Model of an ion on sidebands of two modes: second level of a sector

A doublet (σz = ±1, σ₊ = σ₋† = |↑⟩⟨↓|) couples to untruncated oscillators a and b. In units of a's quantum,
H = a†a + 0.75b†b + 1.5σz + 0.4(a²σ₊ + a†²σ₋) + 1.5(b†σ₊ + bσ₋).
Enclose the second-lowest eigenvalue E among the states that H connects to |0,0,↓⟩ (no quanta in a, none in b).

Bounds are rounded outwards (lower ones down, upper ones up). Gaps and percentage errors come from the printed numbers.

a²σ₊ annihilates |0,0,↓⟩, and b†σ₊ and a†²σ₋ alternately generate |0,0,↓⟩, |0,1,↑⟩, |2,1,↓⟩, |2,2,↑⟩, |4,2,↓⟩, …. In this chain d(n) = ⟨n|H|n⟩ and β(n) = ⟨n−1|H|n⟩², counting sites from 0.
|2j,j,↓⟩: d(2j) = 2j + 0.75j − 1.5 = 2.75j − 1.5, β(2j) = 0.16(2j)(2j−1).
|2j,j+1,↑⟩: d(2j+1) = 2j + 0.75(j+1) + 1.5 = 2.75j + 2.25, β(2j+1) = 2.25(j+1).
Thus d = −1.5, 2.25, 1.25, 5, 4, 7.75, 6.75, 10.5, … and β = 0, 2.25, 0.32, 4.5, 1.92, 6.75, 4.8, 9, ….

For any weight q > 0, a link can lower the energy by at most qψ(n)² + (β/q)ψ(n−1)², by a completed square. So H ≥ diag R, with R(n) = d(n) − q(n) − β(n+1)/q(n+1) and q(0) = 0. For the tail, q(2j) = 0.64(2j) and q(2j+1) = 2(j+1) give
R(2j) = 2.75j − 1.5 − 0.64(2j) − 1.125 = 1.47j − 2.625,
R(2j+1) = 2.75j + 2.25 − 2(j+1) − 0.25(2j+1) = 0.25j.
Beyond site 7, R(n) ≥ R(9) = 1 ≥ x = 0.098, so there the pivots of H − x, eliminated inwards by p(n) = d(n) − x − β(n+1)/p(n+1), are at least q(n). From q(8) = 5.12, rounding down:
p(7): 10.402 − 8.96/5.12 → 8.652
p(6): 6.652 − 9/8.652 → 5.611
p(5): 7.652 − 4.8/5.611 → 6.796
p(4): 3.902 − 6.75/6.796 → 2.908
p(3): 4.902 − 1.92/2.908 → 4.241
p(2): 1.152 − 4.5/4.241 → 0.09
p(1): 2.152 − 0.32/0.09 → −1.404
p(0): −1.598 + 2.25/1.404 → 0.004
With one negative pivot, Sylvester's law of inertia allows at most one level below x, so E ≥ 0.098.

Cutting the chain after site 7 can only raise each level (Ritz). At x = 0.1, rounding up:
p(7): 10.4 → 10.4
p(6): 6.65 − 9/10.4 → 5.785
p(5): 7.65 − 4.8/5.785 → 6.821
p(4): 3.9 − 6.75/6.821 → 2.911
p(3): 4.9 − 1.92/2.911 → 4.241
p(2): 1.15 − 4.5/4.241 → 0.089
p(1): 2.15 − 0.32/0.089 → −1.445
p(0): −1.6 + 2.25/1.445 → −0.042
Two are negative, so E < 0.1.

Likewise, with more digits and enough sites to converge, for levels 1 to 3:
level | uncoupled | lower | upper
1 | −1.5 | −2.0399 | −2.0398
2 | 1.25 | 0.0990 | 0.0991
3 | 2.25 | 2.1018 | 2.1019
Levels 2 and 3 stay at least 2.00 apart.

Levels 1 to 3 have the mean spacing D ≈ 2.07. Each row is a separate certificate, whose pivots keep more digits than the worked ones.
last site kept | lower (pivots) | upper (chain cut there) | gap/D | time
1 | −1.16 (tail) | 2.78 | 1.9 | 3 ms
2 | 0.03 | 1.10 | 0.52 | 7 ms
4 | 0.093 | 0.130 | 0.018 | 4 ms
6 | 0.09885 | 0.09974 | 4.3e-4 | 4 ms
9 | 0.0990070 | 0.0990092 | 1.1e-6 | 4 ms
11 | 0.099008074 | 0.099008094 | 9.7e-9 | 4 ms
(tail): set by the least R further out.

The uncertified eigenvector's largest weights are 73.3% on |2,1,↓⟩, 18.3% on |2,2,↑⟩ and 4.2% on |4,2,↓⟩, with ⟨a†a⟩ ≈ 2.03, ⟨b†b⟩ ≈ 1.22 and ⟨σz⟩ ≈ −0.584. Second-order perturbation theory about site 2 gives 1.25 − 0.32/1 − 4.5/3.75 ≈ −0.270, which is too low by 18% of D.